Ground state of a quantum graph with two independent loops and three Dirichlet ends

The wires are AB, AC, DO of length 1; BD, BE, BF, DE, EF, AO, FO of length 3. On each, the Hamiltonian is −d²/dx². At an end marked O, ψ = 0. At the vertices A to F, ψ is continuous and its outgoing slopes add up to zero. Bound the lowest level λ₁.

Bounds are rounded outwards (lower ones down, upper ones up), and the tabulated energies are rounded up. Gaps come from the printed bounds.

The total length is 24, and cutting AC would isolate a part from O, so rearrangement onto an interval with one free end gives λ₁ ≥ π²/2304 ≥ 0.00428.

The torsion function w solves −w″ = 1. Its vertex values, named after the vertices, obey Σ(own − neighbour's)/ℓ = Σℓ/2, summed over a vertex's wires, of lengths ℓ:

14A − 6B − 6C = 15
−3A + 6B − D − E − F = 15
−2A + 2C = 1
−2B + 10D − 2E = 21
−2B − 2D + 6E − 2F = 27
−2B − 2E + 6F = 27

So (A, B, C, D, E, F) = (2115, 2418, 2182, 1284, 2595, 2274)/134.

wire | ℓ | w, with x from the first end | maximum | ∫w | ∫w²
AB | 1 | 2115/134 + 185x/67 − x²/2 | 18.04 at B | 17.00 | 289
AC | 1 | 2115/134 + x − x²/2 | 16.28 at C | 16.12 | 260
BD | 3 | 1209/67 − 177x/134 − x²/2 | 18.04 at B | 43.69 | 655
BE | 3 | 1209/67 + 130x/67 − x²/2 | 19.927 at x = 130/67 | 58.37 | 1136
BF | 3 | 1209/67 + 153x/134 − x²/2 | 18.70 at x = 153/134 | 54.77 | 1001
DE | 3 | 642/67 + 319x/67 − x²/2 | 19.37 at E | 45.67 | 720
EF | 3 | 2595/134 + 47x/67 − x²/2 | 19.61 at x = 47/67 | 56.75 | 1075
AO | 3 | 2115/134 − 252x/67 − x²/2 | 15.78 at A | 25.93 | 287
DO | 1 | 642/67 − 1217x/134 − x²/2 | 9.582 at D | 4.87 | 31
FO | 3 | 1137/67 − 557x/134 − x²/2 | 16.97 at F | 27.71 | 328

For a positive function, the least value of −w″/w is a lower bound (Barta), so λ₁ ≥ 1/max w ≥ 0.05018. As a trial state, w gives λ₁ ≤ ∫w/∫w² ≈ 350.9/5782, at most 0.06069.

A bound on λ₂ comes from the trace of the Green function. Between vertices it is the inverse R of the conductance matrix, and 335R has the lower triangle

A: 501
B: 333 444
C: 501 333 836
D: 108 144 108 264
E: 207 276 207 171 579
F: 180 240 180 105 285 510

Setting ψ = 0 at all vertices lowers no level, and reduces Σ1/λₙ by T = Σℓ(Rᵤᵤ + Rᵤᵥ + Rᵥᵥ)/3 = (1278 + 1838 + 2556 + 3897 + 3582 + 3042 + 4122 + 1503 + 264 + 1530)/1005 = 23612/1005. It leaves the lowest levels π²/9 and π²/9. So 1/λ₁ ≤ T + 9/π², or λ₁ ≥ 0.04097, and 1/λ₂ ≤ T + 18/π² − 1/0.06069, or λ₂ ≥ 0.113.

With more digits, the energy of w is 350.873/5781.83 ≈ 0.0606855, and its variance is 24/5781.83 − 0.0606855² ≈ 0.0004682. Temple's bound is 0.0606855 − 0.0004682/(0.113 − 0.0606855), so λ₁ ≥ 0.05173, above Barta's 0.05018. Each further step solves −v″ = w and replaces w by v. The table gives its energy and variance, and Temple's bound both with λ₂ ≥ 0.113 and with λ₂ ≥ 0.28, which an exact count of levels proves.

step | upper | variance | lower, with 0.113 | with 0.28 | smaller gap/upper | time so far
1 | 0.06069 | 0.0004682 | 0.05173 | 0.05855 | 3.5% | <1 ms
2 | 0.06029562 | 1.932×10⁻⁶ | 0.0602589 | 0.0602868 | 0.015% | 2 ms
3 | 0.06029106 | 3.743×10⁻⁸ | 0.06029034 | 0.06029088 | 0.00030% | 3 ms